Two-sided bounds on the ionization energies of HNS

HNS lies in the yz plane, with z pointing from N to S and H on the +y side. It has N–H = 1.04 Å, N–S = 1.58 Å and ∠HNS = 109°. Ĥ is the Coulomb Hamiltonian of 12 electrons (12 more are frozen) in 9 orbitals: 6a′² 7a′² 8a′² 9a′² 2a″² 10a′² of Hartree–Fock (RHF) in cc-pVDZ, and the 3 virtual combinations closest to the STO-3G space. Its rounded integrals define a finite-basis problem, not the continuum one. Energies are in eV, with totals counted from E(RHF) = −452.482 Eh. The Fock levels are 6a′ −33.21 (60% on N), 7a′ −23.27 (54% on S), 8a′ −17.15 (49% on N), 9a′ −14.46 (61% on N), 2a″ −12.63 (51% on S), 10a′ −9.47 (80% on S), 3a″ 2.59 (51% on N), 11a′ 12.20 (54% on S) and 12a′ 14.98 (52% on H). Percentages are uncertified weights of orbitals on atoms and, below, of vectors in excitations i → a of the RHF determinant (only the largest are listed).

ψ is the lowest of 1316 ¹A′ states (in Cs). Bound the vertical ionization energies I₁ ≤ I₂ ≤ …, counted within each symmetry, to ²A′ and ²A″ states of HNS⁺ in the same orbitals, with trial spaces of up to n + 1 holes and n particles (1h, 2h1p, …) and sharp floors under higher levels. Bounds are rounded outwards. Widths are taken from the printed bounds; other table entries, intermediate steps and diagnostics use unrounded values.

As exceptions, the intervals for I + ε and comparisons between bounds come from the printed numbers. In the tables, the Ritz value θ₁ is an upper bound, and so is rounded up.

A converged Temple bound fixes ψ's energy at −2.8894. Counted from there, Ritz values θ_j are upper bounds on I_j. Let W be the Gram matrix of their residuals, with W₁₁ = σ₁². Let β_m be level m + 1, rounded down after an untimed diagonalization and proved by a Cholesky factorization, so that I_(m+1) ≥ β_m. If θ_m < β_m, the eigenvalues of the m×m matrix θ_j δ_jk − W_jk/√((β_m − θ_j)(β_m − θ_k)) are lower bounds on I₁ to I_m (Lehmann; Temple for m = 1).

²A′ has 3080 states, beginning with 89% 10a′ hole, 60% 9a′ hole, 78% 2a″ 10a′ → 3a″ and 66% 8a′ hole, and β₁ = 12.53, β₂ = 13.99 and β₃ = 15.87. The bare 10a′ hole has θ = 9.474 + 2.889, and 20% of its variance is from 2h1p terms; its largest part is 11% 9a′ 2a″ 10a′ → 3a″ 11a′. At 4h3p, θ₁ = 8.832, θ₂ = 12.589, W₁₁ = 7.735, W₂₂ = 4.360 and |W₁₂| = 1.857. Temple gives I₁ ≥ 8.832 − 7.735/(12.53 − 8.832) ≈ 6.74. For m = 2 the diagonal is 8.832 − 7.735/5.158 = 7.33 and 12.589 − 4.360/1.401 = 9.48, and the coupling 1.857/√(5.158×1.401) = 0.691, so I₁ ≥ 7.12 and I₂ ≥ 9.67.
space | size | ms | θ₁ | σ₁ | I₁ ≥ (m = 1) | I₁ ≥ (m = 2) | I₁ ≥ (m = 3) | I₂ without β₁
1h | 5 | 22 | 12.37 | 12.2 | −872 | – | – | ≤ 17.36
2h1p | 67 | 23 | 11.11 | 9.86 | −57.27 | – | −381 | [−42.52, 14.46]
3h2p | 422 | 34 | 9.01 | 4.26 | 3.86 | −20.01 | −26.64 | [5.48, 13.10]
4h3p | 1322 | 250 | 8.84 | 2.78 | 6.74 | 7.12 | 7.68 | [11.25, 12.59]
5h4p | 2411 | 2200 | 8.731 | 0.717 | 8.595 | 8.631 | 8.658 | [12.22, 12.55]
6h5p | 2965 | 4500 | 8.727 | 0.342 | 8.696 | 8.704 | 8.710 | [12.518, 12.531]
At 5h4p, m = 3 is 1.9 times as tight as Temple. At 3h2p, m = 3 is 6.9 times looser than Temple.

²A″ has 2968 states, beginning with 79% 10a′² → 3a″, 90% 2a″ hole, 81% 9a′ 10a′ → 3a″ and 60% 9a′ 10a′ → 3a″, and β₁ = 13.05, β₂ = 14.33 and β₃ = 15.46. The bare 2a″ hole has θ = 12.632 + 2.889, and 18% of its variance is from 2h1p terms; its largest part is 8.1% 9a′ 2a″² → 3a″ 11a′. At 4h3p, Temple gives I₁ ≥ 10.909 − 2.748²/(13.05 − 10.909) ≈ 7.38.
space | size | ms | θ₁ | σ₁ | I₁ ≥ (m = 1) | I₁ ≥ (m = 2) | I₁ ≥ (m = 3) | I₂ without β₁
1h | 1 | 16 | 15.53 | 10.1 | – | – | – | –
2h1p | 47 | 40 | 13.27 | 10.0 | – | – | – | ≤ 14.85
3h2p | 382 | 51 | 11.97 | 7.54 | −40.47 | −12.16 | – | [5.33, 13.19]
4h3p | 1282 | 500 | 10.91 | 2.75 | 7.38 | 8.68 | 8.19 | [10.22, 13.10]
5h4p | 2335 | 3800 | 10.82 | 1.20 | 10.17 | 10.40 | 10.50 | [12.961, 13.053]
6h5p | 2873 | 5800 | 10.805 | 0.321 | 10.758 | 10.774 | 10.781 | [13.0416, 13.0509]
At 5h4p, m = 3 is 2.0 times as tight as Temple.

The best bounds, including those from β, compare with Koopmans' theorem (ε is the Fock level, as rounded) as follows, for the distinct tabulated levels enclosed to within 2 eV:
state | largest part | I | width/I | Koopmans' −ε | I + ε
1 ²A′ | 89% 10a′ hole | [8.710, 8.727] | 0.19% | 9.47 | [−0.760, −0.743]
1 ²A″ | 79% 10a′² → 3a″ | [10.781, 10.805] | 0.22% | – | –
2 ²A′ | 60% 9a′ hole | [12.53, 12.531] | 0.0080% | 14.46 | [−1.930, −1.929]
2 ²A″ | 90% 2a″ hole | [13.05, 13.0509] | 0.0069% | 12.63 | [0.4200, 0.4209]

So 2 ²A′ lies at least 0.5190 eV below 2 ²A″, against Koopmans' order.